Ground-state bootstrap of two planar rotors with gear-like coupling

The angles φⱼ have period 2π, and nⱼ = −i ∂/∂φⱼ has no cut-off. H = n₁² + 0.5n₂² + V, with
  V = 4 cos φ₁ + 4 cos φ₂ + 2 cos 2φ₁ − 6 cos(φ₁ + φ₂) − 2 cos 2φ₂.
Bound the ground energy E₀ on both sides.

Bounds, including derived ones, are rounded outwards (lower ones down, upper ones up). Gaps and growth factors come from the printed numbers.

The ground state is invariant under (φ₁, φ₂) → (−φ₁, −φ₂). For an angle θ, write i[H, θ] = 2κm with [θ, m] = i, and V′ = i[m, V]. The stationarity of m sin tθ is the recursion 2κt⟨m cos tθ m⟩ = ⟨V′ sin tθ⟩ − ½κt³⟨cos tθ⟩. For instance, at t = 1:
  θ = 2φ₁: κ = 4, m = 0.5n₁, V′ = −2 sin φ₁ − 2 sin 2φ₁ + 3 sin(φ₁ + φ₂)
    ⟨m cos θ m⟩ = (−2 − 2⟨cos φ₁⟩ − 4⟨cos 2φ₁⟩ + 3⟨cos(φ₁ − φ₂)⟩ + 2⟨cos 3φ₁⟩ + 2⟨cos 4φ₁⟩ − 3⟨cos(3φ₁ + φ₂)⟩)/16
  θ = φ₁ + φ₂: κ = 1.5, m = (2n₁ + n₂)/3, V′ = (−8 sin φ₁ − 4 sin φ₂ − 8 sin 2φ₁ + 18 sin(φ₁ + φ₂) + 4 sin 2φ₂)/3
    ⟨m cos θ m⟩ = (36 − 8⟨cos φ₁⟩ − 16⟨cos φ₂⟩ − 9⟨cos(φ₁ + φ₂)⟩ − 8⟨cos(φ₁ − φ₂)⟩ + 16⟨cos(2φ₁ + φ₂)⟩ + 8⟨cos(φ₁ + 2φ₂)⟩ + 16⟨cos(3φ₁ + φ₂)⟩ − 36⟨cos(2φ₁ + 2φ₂)⟩ − 8⟨cos(φ₁ + 3φ₂)⟩)/36
  θ = φ₁: κ = 1, m = n₁, V′ = −4 sin φ₁ − 4 sin 2φ₁ + 6 sin(φ₁ + φ₂)
    ⟨m cos θ m⟩ = −1 − 1.25⟨cos φ₁⟩ + 1.5⟨cos φ₂⟩ + ⟨cos 2φ₁⟩ + ⟨cos 3φ₁⟩ − 1.5⟨cos(2φ₁ + φ₂)⟩

For a real periodic F, H is the local energy ε = (H exp F)/exp F plus a positive form in the operators ∂ⱼ − ∂ⱼF. Take
  F = −1.23 cos φ₁ − 3.22 cos φ₂ − 0.24 cos 2φ₁ + 0.83 cos(φ₁ + φ₂) − 0.06 cos 2φ₂
  ∂₁F = 1.23 sin φ₁ + 0.48 sin 2φ₁ − 0.83 sin(φ₁ + φ₂)
  ∂₂F = 3.22 sin φ₂ − 0.83 sin(φ₁ + φ₂) + 0.12 sin 2φ₂
  ε = −3.984025 + 3.5159 cos φ₁ + 3.2177 cos φ₂ + 1.79645 cos 2φ₁ − 4.755 cos(φ₁ + φ₂) + 0.4482 cos(φ₁ − φ₂) + 0.4721 cos 2φ₂ + 0.5904 cos 3φ₁ − 1.0209 cos(2φ₁ + φ₂) − 1.3363 cos(φ₁ + 2φ₂) + 0.1932 cos 3φ₂ + 0.1152 cos 4φ₁ − 0.3984 cos(3φ₁ + φ₂) + 0.516675 cos(2φ₁ + 2φ₂) − 0.0498 cos(φ₁ + 3φ₂) + 0.0036 cos 4φ₂
A sum of squares proves ε ≥ −11.01, so E₀ ≥ −11.01.

At level L, an operator O combines products of up to L of V's exponentials, and of up to L − 1 with one nⱼ. Every state has ⟨O†O⟩ ≥ 0, and the ground state is stationary and has ⟨O†[H, O]⟩ ≥ 0 too. The least and greatest ⟨H⟩ that they allow bound E₀, by exactly checked semidefinite duals. The gap is from the lower bound to the best trial energy, relative to the zero-point energy, E₀ − min V ≈ 3.11.

L | operators | lower, from ⟨O†O⟩ alone | lower | upper | gap | seconds
1 | 13 | −10.940 | −10.931 | none | 0.014 | 0.09
2 | 59 | −10.88675 | −10.886312 | −10.859 | 3.0×10⁻⁵ | 2

Trial states give E₀ ≤ −10.70 (a product state) and E₀ ≤ −10.886218 (all |nⱼ| ≤ 15). With constraints left out at level 2:

restriction | lower | distance from the best trial energy grows by
⟨O†[H, O]⟩ ≥ 0 only at level 1, stationarity kept | −10.88666 | ×4.7
no product of two exponentials | −10.88698 | ×8.1
no new operator uses φ₁ + φ₂ | −10.88633 | ×1.2
no new operator uses φ₁ | −10.88640 | ×1.9
no new operator uses φ₂ | −10.88633 | ×1.2

The constraints bound other means too. The last two columns are uncertified.

mean of | certified at level 2, with ⟨H⟩ ≤ the trial energy | an optimum of ⟨O†O⟩ ≥ 0 at level 1 | product state
cos(φ₁ + φ₂) | [0.82306, 0.82312] | 0.82 | 0.79
cos φ₁ | [−0.81534, −0.81527] | −0.81 | −0.84
cos φ₂ | [−0.92510, −0.92507] | −0.92 | −0.94
cos 2φ₁ | [0.43161, 0.43166] | 0.42 | 0.49
cos 2φ₂ | [0.73342, 0.73344] | 0.73 | 0.77
n₁² | [0.70751, 0.70796] | 0.65 | 0.71
n₁n₂ | [0.38349, 0.38361] | 0.38 | 0 within 10⁻⁴
n₂² | [1.81934, 1.81950] | 1.79 | 1.91

The mean of 2 cos 2φ₁ is provably positive, so that term is frustrated. O = −sin φ₁ + 0.9 sin φ₂ − 0.1 sin 2φ₁ − 0.1 sin(φ₁ + φ₂) + 0.2 sin 2φ₂ has zero mean, ⟨O[H, O]⟩ ≤ 0.625 and ⟨O²⟩ ≥ 0.304, so E₁ − E₀ ≤ 2.056 (diagonalization gives 2.037).